Raising a 2-RDM bound without knowing the answer: 5 electrons in 6 orbitals of the radical cation of silanone with its Si–H4 bond stretched to 3.55 Å

H₂OSi⁺, the radical cation of silanone (SMILES O=[SiH2]), with its Si–H4 bond stretched from 1.50 to 3.55 Å. It lies in the xy plane. Bond lengths in Å: O–Si 1.49; Si–H3 1.50. We keep 5 electrons in 6 delocalized ROHF/6-31G orbitals of the doublet, named by their main parts, and freeze the other 18. Filled in the mean field: 1 = σ(Si–H3), 2 = π(O–Si). Half filled: 3 = s(H4). Empty: 4 = π*(O–Si) − σ*(Si–H3), 5 = πz*(O–Si), 6 = π*(O–Si) + σ*(Si–H3).

H = Σ h_pq E_pq + ½ Σ (pq|rs)(E_pq E_rs − δ_qr E_ps), where E_pq = a_p†a_q + b_p†b_q, and a and b annihilate up and down electrons. Our bounds are for this finite model, defined by these rounded integrals, with h_pq = h_qp, (pq|rs) = (qp|rs) = (rs|pq) and all others zero. Repulsion integrals under 6 were replaced by their mean field. All energies are in millihartree.
h11 = −2123, h22 = −1951, h33 = −1220, h44 = −1726, h55 = −1668, h66 = −1442, h12 = 10, h13 = 6, h14 = 9, h16 = −37, h23 = 10, h24 = −33, h26 = −40, h34 = 64, h36 = 15, h46 = 21
(11|11) = 535, (11|22) = 251, (11|33) = 148, (11|44) = 349, (11|55) = 330, (11|66) = 468, (22|22) = 568, (22|33) = 127, (22|44) = 379, (22|55) = 356, (22|66) = 298, (33|33) = 615, (33|44) = 167, (33|55) = 142, (33|66) = 139, (44|44) = 382, (44|55) = 336, (44|66) = 343, (55|55) = 373, (55|66) = 319, (66|66) = 464
(12|12) = 9, (14|14) = 62, (15|15) = 38, (16|16) = 97, (24|24) = 113, (25|25) = 14, (26|26) = 31, (34|34) = 8, (45|45) = 25, (46|46) = 66, (56|56) = 19
(11|12) = −17, (11|13) = −9, (11|14) = 43, (11|16) = −25, (11|24) = −50, (11|34) = −17, (11|46) = −85, (22|14) = −22, (22|16) = 31, (22|23) = −16, (22|24) = 134, (22|26) = 54, (22|34) = −20, (22|36) = −7, (22|46) = 74, (33|12) = 7, (33|14) = −17, (33|23) = 6, (33|24) = −22, (33|26) = −7, (33|34) = 49, (33|36) = 6, (44|12) = 10, (44|14) = −26, (44|26) = 11, (44|34) = −18, (44|46) = 7, (55|12) = 6, (55|14) = −27, (55|16) = 44, (55|24) = 10, (55|26) = 7, (55|34) = −15, (55|46) = 15, (66|12) = −19, (66|13) = −9, (66|14) = 56, (66|16) = −50, (66|24) = −17, (66|26) = 6, (66|34) = −17, (66|46) = −68
(12|14) = −21, (12|16) = 8, (12|24) = −9, (12|46) = 8, (14|16) = −50, (14|24) = 14, (14|26) = 8, (14|46) = −35, (15|25) = 9, (15|45) = −20, (15|56) = 21, (16|26) = −11, (16|46) = 50, (23|24) = −10, (24|26) = 49, (24|46) = 31, (25|45) = −9

We want a good lower bound on the energy E of the lowest doublet, and will compare with a trial state only at the end. The variational 2-RDM (two-electron reduced density matrix) lower bound, or bootstrap, is a semidefinite program. Its unknowns are the one- and two-body moments (expectation values), and it minimizes ⟨H⟩ under conditions that the true state meets. The moments that it finds, the minimizer, need not be those of any state. They can be taken real, and averaged over spin rotations and the changes of orbitals' signs that leave H unchanged. For an open shell, averaging over rotations makes the program smaller but the bound weaker. We start with the sum rules ⟨N⟩ = 5, ⟨E_pq N⟩ = 5⟨E_pq⟩ and ⟨S²⟩ = ¾, and with ⟨O†O⟩ ≥ 0 for every O that removes two electrons (the P condition), adds two (Q) or moves one (G). At each step we try further conditions, going on to larger ones, up to a limit, if none gains much. We shortlist them by their results, and from that list keep the cheapest that gains at least three quarters as much as the best.

For orbital 1, say, α1 = a1†a1, β1 = b1†b1, α1′ = 1 − α1, n1 = E11, m1 = 2 − n1, q1 = n1 − 1, S1 is its spin, and z1, s1 and d1 project on zero, single and double occupation. Numbers are computed in floating point unless they are called proved. Proved bounds are rounded outwards. Unproved energies and gains can be off by 1 in their last digit, as we round them so that they add up. Working uses the printed numbers, an expectation value given without working uses the unrounded moments, and a 0 may be a small number rounded.

Step 1. P, Q and G give −6783.989. We show a few of the moments, rounded, in units of 10⁻⁴.
moment | meaning | minimizer
m2 | holes in π(O–Si) | 1424
n4 | electrons in orbital 4 | 1405
m1 | holes in σ(Si–H3) | 370
m2n4 | holes in π(O–Si) times electrons in orbital 4 | 2395
m1n4 | holes in σ(Si–H3) times electrons in orbital 4 | 520
m1m2 | holes in σ(Si–H3) times holes in π(O–Si) | 413
S2·S3 | spin correlation of π(O–Si) and s(H4) | −187
S3·S4 | spin correlation of s(H4) and orbital 4 | 124
S2·S4 | spin correlation of π(O–Si) and orbital 4 | −99
E42² | a pair from π(O–Si) to orbital 4 | −4153
E61² | a pair from σ(Si–H3) to orbital 6 | −1573
E41² | a pair from σ(Si–H3) to orbital 4 | −1341

Erdahl's T1 condition is ⟨O†O + OO†⟩ ≥ 0 for any sum O of products of three annihilators. The three-body terms cancel. T2 is like T1, but for products of a creator followed by two annihilators. The negative eigenvalues of the whole T1 matrix, over spin orbitals, add up to −1541 in those units, with most weight on products of the orbitals 146 (17%), 234 (15%), 233 (8%) and 136 (7%). Those of T2 add up to −7003, led by 2†14 (5%), 2†16 (5%), 2†23 (4%) and 3†24 (4%).

To find the numbered tests, we scan thousands of simple inequalities at the minimizer, and pick a few that it breaks, favouring short ones with a large estimated gain.

(1) An orbital that is empty or doubly occupied acts as a spin ½ (Anderson's pseudospin), which adding a pair flips. W = ¼[(n3 − 1)(n4 − 1) − (E34² + E43²)] is a product of the pseudospins of s(H4) and orbital 4. It is ¼ or −¾ if neither is singly occupied, and otherwise 0. So W ≤ ¼(1 − s3).
⟨¼(1 − s3) − W⟩ = ⟨¼ + ¼ q3 − ¼ s3 − ¼ q3n4 + ½ E43²⟩ = 2500 + ¼(−1) − ¼(9983) − ¼(39) + ½(−17) = −14.25, which is impossible.

(2) An odd number of electrons in orbitals 1, 4 and 6 leaves a net spin. With Y = m1 − n4 − n6 + 1 and T = S1 − S4 − S6, Y + 2Tz is odd, so its square is at least 1, and averaging over rotations gives 3Y² + 4T² ≥ 3.
⟨Y²⟩ = ⟨1 + 3 m1 − n4 − n6 + 2 z1 + 2 d4 + 2 d6 − 2 m1n4 − 2 m1n6 + 2 n4n6⟩ = 10000 + 3(370) − 1405 − 284 + 2(175) + 2(559) + 2(88) − 2(520) − 2(409) + 2(239) = 9685
⟨T²⟩ = ⟨¾ s1 + ¾ s4 + ¾ s6 − 2 S1·S4 − 2 S1·S6 + 2 S4·S6⟩ = ¾(21) + ¾(286) + ¾(108) − 2(2) − 2(−1) + 2(−89) ≈ 131
⟨3Y² + 4T² − 3⟩ = 3(9685) + 4(131) − 30000 = −421, which is impossible.

T2′ extends T2 by letting each of its two squares add its own single annihilators, on any of the same orbitals, to O. Braces limit O to some orbitals. Three sets in braces give the orbitals for each of O's three factors. Doublet or quartet limits O to that spin. We can ask that a few orbitals have a positive reduced density matrix, with only the electron numbers and spins that the other orbitals can complete. Its higher moments are new unknowns, shared with any other condition on those orbitals.
A condition's cost is its number of Lagrange multipliers: one for an equation or inequality, and r(r + 1)/2 for each spin block with r rows, which makes 2034 for P, Q and G. Its least eigenvalue is that of its matrix at the current minimizer, in the moments' units, with a row for each distinct product of operators. Its gain is the rise in the bound when we add it and solve again. A density matrix has a row for each allowed state. Higher moments are chosen to make the least eigenvalue as large as possible, even where kept conditions share them.
To search for good orbitals for a type of condition, we estimate the gains of many choices, solve with up to three of the most promising, and list the best. Other candidates may just take the orbitals of a numbered test. In all we solve with 15 conditions, and list 8.
condition | cost | least eigenvalue | gain
density matrix of {3,4} | 15 | −31 | 0.069
density matrix of {2,3} | 15 | −8.3 | 0.070
(1) for every choice of orbitals | 30 | – | 0.035
T1 on {2,3,6} | 37 | −63 | 0.150
T2 on {1,2}†{1}{4,6} | 46 | −21 | 0.261
quartet T1 on {1,2,3,4,6} | 55 | −42 | 0.317
density matrix of {1,4,6} | 104 | −2.0 | 0.534
T2′ on {1,2}†{1}{4,6} | 146 | −21 | 0.284
We keep the density matrix of {1,4,6}, and the bound rises to −6783.455.

Step 2. The unit is now 10⁻⁵. From here on we mostly pick moments that have changed a lot, or that a test below depends on.
moment | meaning | last minimizer | minimizer
m1 | holes in σ(Si–H3) | 3703 | 3687
m2q3 | holes in π(O–Si) times excess electrons in s(H4) | 503 | −14
n4n6 | electrons in orbital 4 times electrons in orbital 6 | 2391 | 2135
S2·S3 | spin correlation of π(O–Si) and s(H4) | −1871 | −1544
E64 | an electron from orbital 4 to orbital 6 | 1780 | 1815

The negative eigenvalues of T1 add up to −13840, led by 234 (15%), 136 (10%), 146 (10%) and 225 (6%). Those of T2 add up to −63081, led by 4†25 (4%), 2†23 (4%), 3†24 (4%) and 2†14 (4%).

(3) W = ¼[(n2 − 1)(n3 − 1) − (E23² + E32²)] is a product of the pseudospins of π(O–Si) and s(H4). It is ¼ or −¾ if neither is singly occupied, and otherwise 0. So W ≤ ¼(1 − s3).
⟨¼(1 − s3) − W⟩ = ⟨¼ − ¼ q3 − ¼ s3 + ¼ m2q3 + ½ E32²⟩ = 25000 − ¼(−4) − ¼(99819) + ¼(−14) + ½(−161) ≈ −38, which is impossible.

(4) W = S1·S2 − S1·S3 vanishes unless σ(Si–H3) has an unpaired electron. If only orbital 2 has one too, W ≥ −¾, and if only 3 has, W ≥ −¼. If both have, W is 0 in the quartet and ±½√3 in the doublets. So, rounding down, W ≥ −⅞ s1.
⟨⅞ s1 + S1·S2 − S1·S3⟩ = ⅞(215) + (−128) − 510 ≈ −450, which is impossible.

(5) This tests the amplitude for moving an electron from s(H4) to orbital 6 with the T1 operators u = a1a4a6 and v = a1a3a4, writing (u,v) for ⟨u†v + vu†⟩.
(u,u) = ⟨α1α4α6 + α1′α4′α6′⟩ = ⟨½ m1 − ¼ m1n4 − ¼ m1n6 + ¼ n4n6 + ⅓ S1·S4 + ⅓ S1·S6 + ⅓ S4·S6⟩ = ½(3687) − ¼(4527) − ¼(3734) + ¼(2135) + ⅓(−30) + ⅓(−16) + ⅓(−888) ≈ 0.7
(v,v) = ⟨α1α3α4 + α1′α3′α4′⟩ = ⟨¼ m1 + ¼ n4 − ¼ m1q3 − ¼ m1n4 + ¼ q3n4 + ⅓ S1·S3 + ⅓ S1·S4 + ⅓ S3·S4⟩ = ¼(3687) + ¼(13686) − ¼(164) − ¼(4527) + ¼(−91) + ⅓(510) + ⅓(−30) + ⅓(1115) ≈ 3679
(u,v) = ⟨a6†a3α1′ − a6†a3α4⟩ = ⟨⅙ E63m1 − ⅙ E63n4 + ⅙ E61E13 + ⅙ E43E64⟩ = ⅙(−491) − ⅙(−3138) + ⅙(−135) + ⅙(1704) ≈ 703
For O = 8u − v, (O,O) = 64(0.7) + 3679 − 16(703) ≈ −7524, which is impossible.

A triangle inequality says that the probabilities of an occupation pattern on three spin orbitals and of its opposite have a nonnegative sum.
We solve with 20 conditions, and list 12.
condition | cost | least eigenvalue | gain
(3) alone | 1 | – | 0.005
(4) alone | 1 | – | 0.009
(5) with any coefficients | 3 | −130 | 0.118
density matrix of {2,3} | 15 | −125 | 0.053
T1 on {2,3,4} | 37 | −764 | 0.103
quartet T1 on {1,2,3,4,6} | 55 | −257 | 0.235
T1 on {3}{2,3}{1,2,4,6} | 72 | −767 | 0.376
density matrix of {1,2,5} | 104 | −41 | 0.500
(4) for every choice of orbitals | 120 | – | 0.009
quartet T1 | 210 | −257 | 0.254
T2′ on {1}†{1,4,6}{2,4,6} | 274 | −272 | 0.291
all triangle inequalities | 440 | −233 | 0.007
We keep T1 on {3}{2,3}{1,2,4,6}, and the bound rises to −6783.079.

Step 3. The unit is now 10⁻⁴.
moment | meaning | last minimizer | minimizer
m1 | holes in σ(Si–H3) | 369 | 360
S2·S3 | spin correlation of π(O–Si) and s(H4) | −154 | −107
S3·S4 | spin correlation of s(H4) and orbital 4 | 112 | 44
S3·S5 | spin correlation of s(H4) and πz*(O–Si) | 3 | 4
E43 | an electron from s(H4) to orbital 4 | 48 | 31

The negative eigenvalues of T1 add up to −984, led by 136 (13%), 234 (9%), 146 (9%) and 246 (8%). Those of T2 add up to −4953, led by 4†25 (5%), 1†13 (4%), 1†24 (4%) and 2†23 (4%).

(6) An odd number of electrons in s(H4) leaves a net spin. With Y = q3 and T = 2 S1 − S3 + 2 S5, Y + 2Tz is odd, so 3Y² + 4T² ≥ 3.
⟨Y²⟩ = ⟨1 − s3⟩ = 10000 − 9970 = 30
⟨T²⟩ = ⟨3 s1 + ¾ s3 + 3 s5 − 4 S1·S3 + 8 S1·S5 − 4 S3·S5⟩ = 3(23) + ¾(9970) + 3(0) − 4(50) + 8(1) − 4(4) = 7338.5
⟨3Y² + 4T² − 3⟩ = 3(30) + 4(7338.5) − 30000 = −556, which is impossible.

We solve with 13 conditions, and list 8.
condition | cost | least eigenvalue | gain
(6) alone | 1 | – | 0.009
(6) for every choice of orbitals | 60 | – | 0.009
density matrix of {1,2,5} | 104 | −4.0 | 0.490
T2′ on {1,2}†{1}{4,6} | 146 | −19 | 0.245
T2 on {1,2}†{1,2}{4,6} | 172 | −22 | 0.312
T1 on {1,4}{1,2,6}{2,4,6} | 181 | −17 | 0.226
quartet T1 | 210 | −26 | 0.147
T1 on {2,4,5,6} | 220 | −31 | 0.317
We keep the density matrix of {1,2,5}, and the bound rises to −6782.589.

Step 4.
moment | meaning | last minimizer | minimizer
n5n6 | electrons in πz*(O–Si) times electrons in orbital 6 | 97 | 27
S1·S2 | spin correlation of σ(Si–H3) and π(O–Si) | −13 | −21
S2·S3 | spin correlation of π(O–Si) and s(H4) | −107 | −115
S3·S4 | spin correlation of s(H4) and orbital 4 | 44 | 70
E64 | an electron from orbital 4 to orbital 6 | 179 | 182

The negative eigenvalues of T1 add up to −742, led by 136 (13%), 234 (11%), 146 (9%) and 124 (8%). Those of T2 add up to −3434, led by 1†13 (5%), 2†23 (4%), 3†24 (4%) and 3†16 (4%).

(7) While π(O–Si) holds one electron, the other orbitals have spin 0 or 1, to make ½ in all. Then S2·S = ½(S² + S2² − (S − S2)²) is ¾ or −¼. So S2·S ≥ −¼ s2.
⟨S2·S⟩ = ⟨¾ s2 + S1·S2 + S2·S3 + S2·S4 + S2·S5 + S2·S6⟩ = ¾(205) + (−21) + (−115) + (−96) + 0 + (−4) ≈ −82
⟨¼ s2 + S2·S⟩ = ¼(205) + (−82) ≈ −31, which is impossible.

We solve with 15 conditions, and list 8.
condition | cost | least eigenvalue | gain
(7) alone | 1 | – | 0.008
(7) for every choice of orbitals | 6 | – | 0.008
density matrix of {1,2,6} | 104 | −1.1 | 0.208
quartet T1 | 210 | −12 | 0.072
T1 on {2,4,5,6} | 220 | −9.2 | 0.053
T1 on {1,2,4,6} | 220 | −21 | 0.362
T2′ on {1,2,4,6}†{1}{2,4,6} | 606 | −19 | 0.376
T1 on {1,2,3}{1,2,4}{2,3,4,6} | 650 | −64 | 0.540
The last addition has cut the gain of T1 on {2,4,5,6} from 0.317 to 0.053. We keep T1 on {1,2,3}{1,2,4}{2,3,4,6}, and the bound rises to −6782.049.

Step 5.
moment | meaning | last minimizer | minimizer
n4n5 | electrons in orbital 4 times electrons in πz*(O–Si) | 90 | 40
S1·S3 | spin correlation of σ(Si–H3) and s(H4) | 60 | 3
S2·S3 | spin correlation of π(O–Si) and s(H4) | −115 | −38
S3·S5 | spin correlation of s(H4) and πz*(O–Si) | −7 | 6
E41E61 | electrons from σ(Si–H3) to orbital 4 and from σ(Si–H3) to orbital 6 | 926 | 946

The negative eigenvalues of T1 add up to −225, led by 225 (11%), 145 (10%), 156 (10%) and 115 (8%). Those of T2 add up to −1401, led by 2†16 (4%), 6†15 (4%), 1†14 (3%) and 1†15 (3%).

(8) An odd number of electrons in orbitals 1, 4, 5 and 6 leaves a net spin. With Y = m1 − n4 − n5 − n6 + 1 and T = S1 + S4 − S5 + S6, Y + 2Tz is odd, so 3Y² + 4T² ≥ 3.
⟨Y²⟩ = ⟨1 + 3 m1 − n4 − n5 − n6 + 2 z1 + 2 d4 + 2 d5 + 2 d6 − 2 m1n4 − 2 m1n5 − 2 m1n6 + 2 n4n5 + 2 n4n6 + 2 n5n6⟩ = 9802
⟨T²⟩ = ⟨¾ s1 + ¾ s4 + ¾ s5 + ¾ s6 + 2 S1·S4 − 2 S1·S5 + 2 S1·S6 − 2 S4·S5 + 2 S4·S6 − 2 S5·S6⟩ = 130
⟨3Y² + 4T² − 3⟩ = 3(9802) + 4(130) − 30000 = −74, which is impossible.

(9) This tests the amplitude for moving an electron from s(H4) to orbital 4 with the T2 operators u = E53a5, v = E54a5, w = n5a3 and x = n5a4.
(u,u) = ⟨n5 − d5 − 2 S3·S5⟩ = 82 − 40 − 2(6) = 30
(v,v) = ⟨n5 − d5 − 2 S4·S5⟩ = 82 − 40 − 2(2) = 38
(w,w) = ⟨n5 + 2 d5⟩ = 82 + 2(40) = 162
(x,x) = ⟨n5 + 2 d5⟩ = 82 + 2(40) = 162
(u,v) = ⟨½ E43n5 + E53E45⟩ = ½(−10) + (−6) = −11
(u,w) = ⟨−½ n5 − d5⟩ = −½(82) − 40 = −81
(u,x) = 0
(v,w) = 0
(v,x) = ⟨−½ n5 − d5⟩ = −½(82) − 40 = −81
(w,x) = 0
For O = 6u + 4v + 3w + 2x, (O,O) = 36(30) + 16(38) + 9(162) + 4(162) + 48(−11) + 36(−81) + 24(0) + 24(0) + 16(−81) + 12(0) = −946, which is impossible.

We solve with 15 conditions, and list 10.
condition | cost | least eigenvalue | gain
(8) alone | 1 | – | 0.018
density matrix of {3,4,5} | 104 | −1.2 | 0.006
(9) for every choice of orbitals | 120 | – | 0.009
quartet T1 | 210 | −5.8 | 0.030
all triangle inequalities | 440 | −3.1 | 0.001
T2 on {2,4,6}†{1,2}{3,4,6} | 837 | −6.5 | 0.068
density matrix of {1,2,4,6} | 846 | −0.53 | 0.564
density matrix of {1,4,5,6} | 846 | −0.45 | 0.460
T1 on {1,2,4,5,6} | 875 | −15 | 0.412
T2′ on {1,2,6}†{1,2}{2,4,6} | 981 | −10 | 0.150
We keep the density matrix of {1,2,4,6}, and the bound rises to −6781.485.

Step 6.
moment | meaning | last minimizer | minimizer
n5 | electrons in πz*(O–Si) | 82 | 57
m1m2 | holes in σ(Si–H3) times holes in π(O–Si) | 159 | 82
S3·S5 | spin correlation of s(H4) and πz*(O–Si) | 6 | 7
E42² | a pair from π(O–Si) to orbital 4 | −4167 | −4183
E41E61 | electrons from σ(Si–H3) to orbital 4 and from σ(Si–H3) to orbital 6 | 946 | 981

The negative eigenvalues of T1 add up to −118, led by 124 (14%), 225 (9%), 234 (8%) and 116 (8%). Those of T2 add up to −841, led by 4†34 (4%), 4†24 (4%), 5†16 (4%) and 6†26 (4%).

(10) This tests the spins and occupations of s(H4) and πz*(O–Si) with the T2′ operators u = E53a5, v = n5a3, w = E54a5 and x = q3a4.
(u,u) = ⟨n5 − d5 − 2 S3·S5⟩ = 57 − 28 − 2(7) = 15
(v,v) = ⟨n5 + 2 d5⟩ = 57 + 2(28) = 113
(w,w) = ⟨n5 − d5 − 2 S4·S5⟩ = 57 − 28 − 2(0) = 29
(x,x) = ⟨1 − s3⟩ = 10000 − 9979 = 21
(u,v) = ⟨−½ n5 − d5⟩ = −½(57) − 28 = −56.5
(u,w) = ⟨½ E43n5 + E53E45⟩ = ½(−1) + (−7) = −7.5
(u,x) = ⟨−½ E53E45⟩ = −½(−7) = 3.5
(v,w) = 0
(v,x) = ⟨−½ E43n5⟩ = −½(−1) = 0.5
(w,x) = ⟨−½ q3n5⟩ = −½(−13) = 6.5
For O = 4u + 2v + w − x, (O,O) = 16(15) + 4(113) + 29 + 21 + 16(−56.5) + 8(−7.5) − 8(3.5) + 4(0) − 4(0.5) − 2(6.5) = −265, which is impossible.

We solve with 20 conditions, and list 11.
condition | cost | least eigenvalue | gain
(10) with any coefficients | 10 | −12 | 0.007
density matrix of {3,4,6} | 104 | −0.55 | 0.101
quartet T1 | 210 | −1.4 | 0.005
T2′ on {1,2,4,6}†{3}{2,3} | 263 | −6.3 | 0.027
all triangle inequalities | 440 | −3.8 | 0.002
T2′ on {3,4,5} | 606 | −11 | 0.010
density matrix of {1,4,5,6} | 846 | −0.18 | 0.245
T1 on {1,2,4,5,6} | 875 | −5.7 | 0.127
T2 on {1,2,4,6}†{3,6}{2,3,4} | 1200 | −18 | 0.110
all of T1 | 2695 | −13 | 0.355
T2′ on {2,3,4,6}†{2,3}{1,2,3,4,6} | 3181 | −25 | 0.136
We keep all of T1, and the bound rises to −6781.130.

We stop here, at our limit of six steps.

How much is still missing? The bound has risen by 2.859, while the sum of T2's negative eigenvalues, in units of 10⁻⁴, has gone from −7003 to −251. But that sum can't see what T2 itself misses, so a small one doesn't mean a small gap. To know, we need an upper bound.
A configuration lists the number of electrons in each orbital. The upper bound comes from a trial state, here the lowest doublet eigenvector, at −6780.857. Its main configurations, with their weights rounded down, are 221000 91.2%, 201200 4.6%, 211100 1.3%, 201101 0.79%, 021101 0.47%, 021002 0.44%. So the gap was 3.132 and is now 0.273, with 91% of it closed.

These six additions cost 4471. Leaving out each addition in turn would lose 0.000, 0.000, 0.002, 0.000, 0.158 and 0.355. So T1 on {1,2,3}{1,2,4}{2,3,4,6}, for one, could now be dropped. For comparison, P, Q and G would leave 0.682 with all of T1 at a cost of 2695, or 0.047 with all of T2′ at a cost of 30201.

For the member of the multiplet with Sz = S, which S₊ annihilates, instead of the average over rotations, P, Q and G alone would cost 5772 and leave an energy gap of 2.153.

For the conditions that we kept, the Lagrange multipliers write H as a constant plus terms with nonnegative expectation values (a sum-of-squares certificate, too long to print). Rounding them and the trial state, checking in exact arithmetic and rounding the result outwards proves −6781.131 ≤ E ≤ −6780.856.
Evaluating the certificate in the trial state shows where the remaining gap is, rounded so as to add up: 0.042 in P, 0.011 in Q, 0.042 in G, 0.002 in the density matrix of {1,4,6}, 0.005 in the density matrix of {1,2,5}, 0.018 in the density matrix of {1,2,4,6} and 0.153 in all of T1. The other conditions have under 0.001 each.